LiHe⁴⁺ at a bond length of 0.5 in a trap: a moment bootstrap for the energy, and which identities to add

An electron moves around two fixed nuclei on the z axis: A, of charge 3, at z = −0.25, and B, of charge 2, at z = 0.25. Its distances are a from A, b from B and r from the origin. A harmonic trap of frequency 4 is centred on the origin. E is the ground-state energy. In atomic units, without the constant Coulomb energy between A and B,
  H = −∇²/2 + V, with V = −3/a − 2/b + 8r².
A large variational calculation gives E ≈ −6.92138 (computed). The task is to prove a lower bound without a basis set.

Use the prolate spheroidal coordinates λ = 2(a + b) and μ = 2(a − b), and let p = λ² − μ², so that λ ≥ 1, −1 ≤ μ ≤ 1 and V = (−1 + λ² + μ²)/2 − 20λ/p + 4μ/p. The lowest state is unique and has no nodes, so it is a function of λ and μ. With Δ = ∇²,
  |∇λ|² = 16(λ² − 1)/p, |∇μ|² = 16(1 − μ²)/p, ∇λ·∇μ = 0, Δλ = 32λ/p, Δμ = −32μ/p.

Let ψ be the lowest state, ⟨X⟩ the mean of X with weight |ψ|², and g = ∇ ln ψ. For any function f, ⟨f(H − E)⟩ = 0, which after integrating by parts reads
  ⟨f|g|²/2 + f(V − E) − Δf/4⟩ = 0.
For any vector field Y, integrating by parts gives
  ⟨Y·g + div Y/2⟩ = 0,
where div(h∇v) = ∇h·∇v + hΔv. Here Y and ∇f must stay bounded near the charges, have no jumps, and grow at most like a power, so that no boundary term is left. The bootstrap keeps a few of these identities, forgets that they come from a wave function, and allows any probability distribution of the configuration and of g that satisfies them. The bound is the lowest energy of any allowed distribution. An identity that this distribution already satisfies can't improve it alone. One that it violates may not either, if other distributions tie with it. To prove a bound, add the identities with multipliers, so that f and Y become sums. Completing the square in g gives
  ⟨f(V − E) − Δf/4 + div Y/2 − |Y|²/(2f)⟩ ≤ 0, provided that f ≥ 0.
So if the function in these brackets is nowhere negative with E₀ in place of E, then (E − E₀)⟨f⟩ ≥ 0, and E ≥ E₀. “Proved” means that this was verified rigorously for all configurations by Bernstein subdivision. Proved bounds are rounded down, and the gaps and their percentages come from the bounds and E as printed. Limits are for ε → 0⁺, and a vanishing probability can still add to a mean that is large there. The distributions are rounded, so they meet even the kept identities only to within about 3% of their terms.

Each round scans a list of 28 simple identities for single additions, taking each f with its matching Y. It also looks for groups, by adding all the identities up to some degree and, if they gain, dropping the least useful in turn. It sets aside additions that gain too little, are numerically doubtful, or would bring more than 6 new identities or 17 in all. Of the rest it keeps the one with the largest estimate of ln(old gap/new gap)/(n + 1), even if another has a better bound. Here n is the number of identities added, and the gap is to the computed E. Any other additions shown are picked afterwards, and only if their bounds are worse and don't nearly tie. The tests on the distributions also come afterwards, and play no part in the choice.

Start with (1) and (2):
  (1) f = 1: ⟨|g|²⟩/2 + ⟨−1 + λ² + μ²⟩/2 − 20⟨λ/p⟩ + 4⟨μ/p⟩ − E = 0.
  (2) Y = ∇λ: ⟨∇λ·g⟩ + 16⟨λ/p⟩ = 0.
With f = 1 and Y = 1.5∇λ, E ≥ −15.5 is proved, which leaves a gap of 8.6 to the computed E.
The allowed distribution with the lowest energy is about this one (computed), which no wave function has:
  probability 1 at λ = 1.38, μ = −1 (on the axis, 0.095 from A), with g = −1.5∇λ

Round 1. Some of the candidate identities, tested on this distribution with E = −15.5:
  (3) Y = ∇μ: ⟨∇μ·g⟩ − 16⟨μ/p⟩ = 0.
    Here the left side is 0 + 17.7 ≈ 17.7.
  (4) Y = λ∇λ: ⟨λ∇λ·g⟩ + 24⟨λ²/p⟩ − 8⟨1/p⟩ = 0.
    Here the left side is −33.1 + 50.5 − 8.8 ≈ 8.6.
  (5) Y = μ∇μ: ⟨μ∇μ·g⟩ + 8⟨1/p⟩ − 24⟨μ²/p⟩ = 0.
    Here the left side is 0 + 8.8 − 26.5 ≈ −17.7.
  (6) f = μ: ⟨μ|g|²⟩/2 + 8⟨μ/p⟩ − 20⟨λμ/p⟩ + 4⟨μ²/p⟩ + ⟨μ(−1 + λ² + μ²)⟩/2 − E⟨μ⟩ = 0.
    Here the left side is −18.0 − 8.8 + 30.5 + 4.4 − 1.0 − 15.5 ≈ −8.4.
  (7) Y = μ∇λ: ⟨μ∇λ·g⟩ + 16⟨λμ/p⟩ = 0.
    Here the left side is 24.0 − 24.4 ≈ −0.4.
Adding identities to those kept so far would give (computed):
  (5): E ≥ −8.8
  (3), (4) and (5): E ≥ −7.1
  (6) and (7): E ≥ −12.9
Keep (3), (4) and (5). Leaving one of them out would give, for example (computed):
  (3) and (4) alone: E ≥ −10.7
  (3) and (5) alone: E ≥ −7.9
With f = 1 and Y = (0.8502 + 0.148λ)∇λ + (0.268 − 0.27μ)∇μ, E ≥ −7.09 is proved, which leaves a gap of 0.17.
The allowed distribution with the lowest energy is about this one (computed), which no wave function has:
  probability 0.38 at λ = 2.06, μ = −0.53 (0.38 from A), with g = −1.16∇λ − 0.411∇μ
  probability 0.34 at λ = 2.06, μ = 1 (on the axis, 0.27 from B), with g = −1.16∇λ + 0.002∇μ
  probability 0.28 at λ = 1.04, μ = −0.53 (0.13 from A), with g = −∇λ − 0.411∇μ

Round 2. Some of the candidate identities, tested on this distribution with E = −7.09:
  (8) f = λμ: ⟨λμ|g|²⟩/2 − 20⟨λ²μ/p⟩ + 4⟨λμ²/p⟩ + ⟨λμ(−1 + λ² + μ²)⟩/2 − E⟨λμ⟩ = 0.
    Here the left side is 3.47 − 0.57 + 1.49 + 0.73 + 0.93 ≈ 6.05.
  (9) Y = λμ∇λ: ⟨λμ∇λ·g⟩ + 24⟨λ²μ/p⟩ − 8⟨μ/p⟩ = 0.
    Here the left side is −6.44 + 0.69 + 1.05 ≈ −4.70.
  (10) f = λ: ⟨λ|g|²⟩/2 − 8⟨λ/p⟩ − 20⟨λ²/p⟩ + ⟨λ(−1 + λ² + μ²)⟩/2 + 4⟨λμ/p⟩ − E⟨λ⟩ = 0.
    Here the left side is 15.2 − 6.2 − 24.6 + 2.9 − 0.3 + 12.6 ≈ −0.4.
  (11) Y = μ²∇μ: ⟨μ²∇μ·g⟩ + 16⟨μ/p⟩ − 32⟨μ³/p⟩ = 0.
    Here the left side is −0.59 − 2.10 − 1.23 ≈ −3.92.
Adding identities to those kept so far would give (computed):
  (8) and (9): no gain (meaning under about 1% of what is left to gain)
  (9): no gain
  (10): no gain
  (11): E ≥ −6.955
Keep (11). With f = 1 and Y = (0.8369 + 0.151λ)∇λ + (0.286 − 0.2623μ − 0.036μ²)∇μ, E ≥ −6.956 is proved, which leaves a gap of 0.035.
The allowed distribution with the lowest energy is about this one (computed), which no wave function has:
  probability 0.649 at λ = 2.1, μ = −0.16 (0.49 from A), with g = −1.15∇λ − 0.33∇μ
  probability 0.23 at λ = 1.08, μ = −0.16 (0.23 from A), with g = −∇λ − 0.327∇μ
  probability 0.088 at λ = 2.1, μ = 1 (on the axis, 0.28 from B), with g = −1.15∇λ + 0.012∇μ
  probability 0.025 at λ = 1.1, μ = −1 (on the axis, 0.025 from A), with g = −∇λ − 0.512∇μ
  probability 0.008 at λ = 1.1, μ = 1 (on the axis, 0.025 from B), with g = −∇λ + 0.012∇μ

Round 3. Some of the candidate identities, tested on this distribution with E = −6.956:
  (7) as above.
    Here the left side is 0.22 − 1.91 ≈ −1.69.
  (9) as above.
    Here the left side is 0.11 − 3.03 + 0.89 ≈ −2.03.
  (12) f = λ²: ⟨λ²|g|²⟩/2 + 8⟨1/p⟩ − 24⟨λ²/p⟩ − 20⟨λ³/p⟩ − ⟨λ²⟩/2 + 4⟨λ²μ/p⟩ + ⟨λ⁴⟩/2 + ⟨λ²μ²⟩/2 − E⟨λ²⟩ = 0.
    Here the left side is 29.0 + 4.3 − 28.6 − 41.5 − 1.8 − 0.5 + 7.3 + 0.3 + 24.8 ≈ −6.7.
  (13) Y = λ²∇λ: ⟨λ²∇λ·g⟩ + 32⟨λ³/p⟩ − 16⟨λ/p⟩ = 0.
    Here the left side is −49.4 + 66.3 − 12.1 ≈ 4.8.
  (10) as above.
    Here the left side is 14.2 − 6.0 − 23.8 + 2.8 − 0.5 + 12.7 ≈ −0.6.
  (6) as above.
    Here the left side is −0.15 − 0.89 + 2.39 + 0.77 + 0.002 − 0.48 ≈ 1.64.
Adding identities to those kept so far would give (computed):
  (7): no gain
  (9): no gain
  (12) and (13): E ≥ −6.941
  (10): no gain
  (6) and (7): no gain
Keep (12) and (13). Leaving one of them out would give, for example (computed):
  (12) alone: no gain
With f = 1 + 0.00041λ² and Y = (0.84893 + 0.136λ + 0.006λ²)∇λ + (0.2861 − 0.262μ − 0.036μ²)∇μ, E ≥ −6.942 is proved, which leaves a gap of 0.021.
The allowed distribution with the lowest energy is about this one (computed), which no wave function has:
  probability 0.55597 at λ = 1.29, μ = −0.16 (0.28 from A), with g = −1.03∇λ − 0.327∇μ
  probability 0.37 at λ = 2.5, μ = −1 (on the axis, 0.38 from A), with g = −1.22∇λ − 0.511∇μ
  probability 0.042 at λ = 1.3, μ = 1 (on the axis, 0.075 from B), with g = −1.04∇λ + 0.012∇μ
  probability 0.032 at λ = 1.3, μ = −1 (on the axis, 0.075 from A), with g = −1.04∇λ − 0.512∇μ
  probability 0.00003 at λ = 20, μ = 0 (in the midplane), with g = −5.13∇λ − 0.25∇μ

Round 4. Some of the candidate identities, tested on this distribution with E = −6.942:
  (7) as above.
    Here the left side is 7.65 − 3.64 ≈ 4.01.
  (10) as above.
    Here the left side is 14.8 − 6.0 − 23.7 + 3.3 − 0.9 + 12.1 ≈ −0.4.
  (14) f = μ²: ⟨μ²|g|²⟩/2 − 8⟨1/p⟩ + 24⟨μ²/p⟩ − 20⟨λμ²/p⟩ + 4⟨μ³/p⟩ − ⟨μ²⟩/2 + ⟨λ²μ²⟩/2 + ⟨μ⁴⟩/2 − E⟨μ²⟩ = 0.
    Here the left side is 5.10 − 4.14 + 4.47 − 6.54 − 0.23 − 0.23 + 1.23 + 0.22 + 3.18 ≈ 3.06.
  (15) Y = μ²∇λ: ⟨μ²∇λ·g⟩ + 16⟨λμ²/p⟩ = 0.
    Here the left side is −8.55 + 5.23 ≈ −3.32.
  (16) Y = λ²∇μ: ⟨λ²∇μ·g⟩ − 16⟨λ²μ/p⟩ = 0.
    Here the left side is −2.88 + 8.10 ≈ 5.22.
  (17) Y = μ³∇μ: ⟨μ³∇μ·g⟩ + 24⟨μ²/p⟩ − 40⟨μ⁴/p⟩ = 0.
    Here the left side is 0.007 + 4.47 − 7.12 ≈ −2.64.
Adding identities to those kept so far would give (computed):
  (7): E ≥ −6.9408
  (10): E ≥ −6.9401
  (14) and (15): E ≥ −6.9357
  (16): E ≥ −6.9407
  (17): E ≥ −6.9344
Keep (17). With f = 1 + 0.00041λ² and Y = (0.84868 + 0.136λ + 0.006λ²)∇λ + (0.2855 − 0.26μ − 0.037μ² − 0.005μ³)∇μ, E ≥ −6.9347 is proved, which leaves a gap of 0.013.
The allowed distribution with the lowest energy is about this one (computed), which no wave function has:
  probability 0.42998 at λ = 1.29, μ = −0.41 (0.22 from A), with g = −1.03∇λ − 0.386∇μ
  probability 0.37 at λ = 2.5, μ = −1 (on the axis, 0.38 from A), with g = −1.22∇λ − 0.512∇μ
  probability 0.19 at λ = 1.29, μ = 0.66 (0.16 from B), with g = −1.03∇λ − 0.096∇μ
  probability 0.01 at λ = 1.3, μ = −1 (on the axis, 0.075 from A), with g = −1.03∇λ − 0.513∇μ
  probability 0.00002 at λ = 21, μ = 0 (in the midplane), with g = −5.38∇λ − 0.24∇μ

Round 5. Some of the candidate identities, tested on this distribution with E = −6.9347:
  (18) Y = μ³∇λ: ⟨μ³∇λ·g⟩ + 16⟨λμ³/p⟩ = 0.
    Here the left side is 7.12 − 2.61 ≈ 4.51.
  (7) as above.
    Here the left side is 7.56 − 3.45 ≈ 4.11.
  (19) Y = λμ∇μ: ⟨λμ∇μ·g⟩ + 8⟨λ/p⟩ − 24⟨λμ²/p⟩ = 0.
    Here the left side is 0.67 + 6.12 − 8.26 ≈ −1.47.
  (6) as above.
    Here the left side is −4.69 − 0.81 + 4.31 + 0.80 − 1.17 − 2.99 ≈ −4.55.
  (20) f = μ³: ⟨μ³|g|²⟩/2 − 24⟨μ/p⟩ + 48⟨μ³/p⟩ − 20⟨λμ³/p⟩ + 4⟨μ⁴/p⟩ − ⟨μ³⟩/2 + ⟨λ²μ³⟩/2 + ⟨μ⁵⟩/2 − E⟨μ³⟩ = 0.
    Here the left side is −4.37 + 2.42 − 2.90 + 3.26 + 0.49 + 0.18 − 1.14 − 0.18 − 2.46 ≈ −4.70.
Adding identities to those kept so far would give (computed):
  (7): E ≥ −6.9337
  (19): E ≥ −6.9335
  (6) and (7): E ≥ −6.9337
  (18) and (20): E ≥ −6.9315
Keep (18) and (20). Leaving one of them out would give, for example (computed):
  (18) alone: E ≥ −6.9334
  (20) alone: E ≥ −6.9335
With f = 1 + 0.00042λ² + 0.0087μ³ and Y = (0.84848 + 0.136λ + 0.006λ² + 0.01μ³)∇λ + (0.2857 − 0.2601μ − 0.0255μ² − 0.0015μ³)∇μ, E ≥ −6.9318 is proved, which leaves a gap of 0.010.
The allowed distribution with the lowest energy is about this one (computed), which no wave function has:
  probability 0.403 at λ = 1.3, μ = −0.34 (0.24 from A), with g = −1.03∇λ − 0.371∇μ
  probability 0.22 at λ = 2.36, μ = 0.82 (0.39 from B), with g = −1.2∇λ − 0.054∇μ
  probability 0.15 at λ = 1.33, μ = 0.55 (0.20 from B), with g = −1.04∇λ − 0.13∇μ
  probability 0.15 at λ = 2.74, μ = −1 (on the axis, 0.44 from A), with g = −1.26∇λ − 0.525∇μ
  probability 0.077 at λ = 1.24, μ = −0.89 (0.088 from A), with g = −1.02∇λ − 0.501∇μ

Round 6. Some of the candidate identities, tested on this distribution with E = −6.9318:
  (10) as above.
    Here the left side is 14.6 − 6.1 − 23.9 + 3.3 − 0.5 + 12.1 ≈ −0.5.
  (21) Y = λ∇μ: ⟨λ∇μ·g⟩ − 16⟨λμ/p⟩ = 0.
    Here the left side is −2.19 + 2.06 ≈ −0.13.
  (14) as above.
    Here the left side is 4.31 − 4.24 + 4.69 − 6.31 − 0.26 − 0.23 + 1.10 + 0.16 + 3.13 ≈ 2.35.
  (16) as above.
    Here the left side is −2.87 + 2.51 ≈ −0.36.
  (22) Y = λ³∇λ: ⟨λ³∇λ·g⟩ + 40⟨λ⁴/p⟩ − 24⟨λ²/p⟩ = 0.
    Here the left side is −125 + 160 − 29 ≈ 6.
  (23) Y = λμ²∇λ: ⟨λμ²∇λ·g⟩ + 24⟨λ²μ²/p⟩ − 8⟨μ²/p⟩ = 0.
    Here the left side is −16.4 + 13.7 − 1.6 ≈ −4.3.
  (19) as above.
    Here the left side is 0.65 + 6.13 − 7.57 ≈ −0.79.
Adding identities to those kept so far would give (computed):
  (21): E ≥ −6.9313
  (10), (14), (16), (21), (22) and (23): E ≥ −6.9276
  (19): E ≥ −6.9310
Keep (10), (14), (16), (21), (22) and (23). Leaving one of them out would give, for example (computed):
  (10), (14), (16), (21) and (22) alone: E ≥ −6.9285
  (10), (14), (16), (21) and (23) alone: E ≥ −6.9303
With f = 1 − 0.074λ + 0.02004λ² − 0.0047μ² + 0.0099μ³ and Y = (0.80371 + 0.1054λ + 0.0053λ² + 0.004λ³ − 0.003λμ² + 0.011μ³)∇λ + (0.29322 − 0.03λ − 0.24827μ + 0.008λ² − 0.0226μ² + 0.0007μ³)∇μ, E ≥ −6.9278 is proved, which leaves a gap of 0.0064.

With 17 identities, the gap is 0.075% of the first one.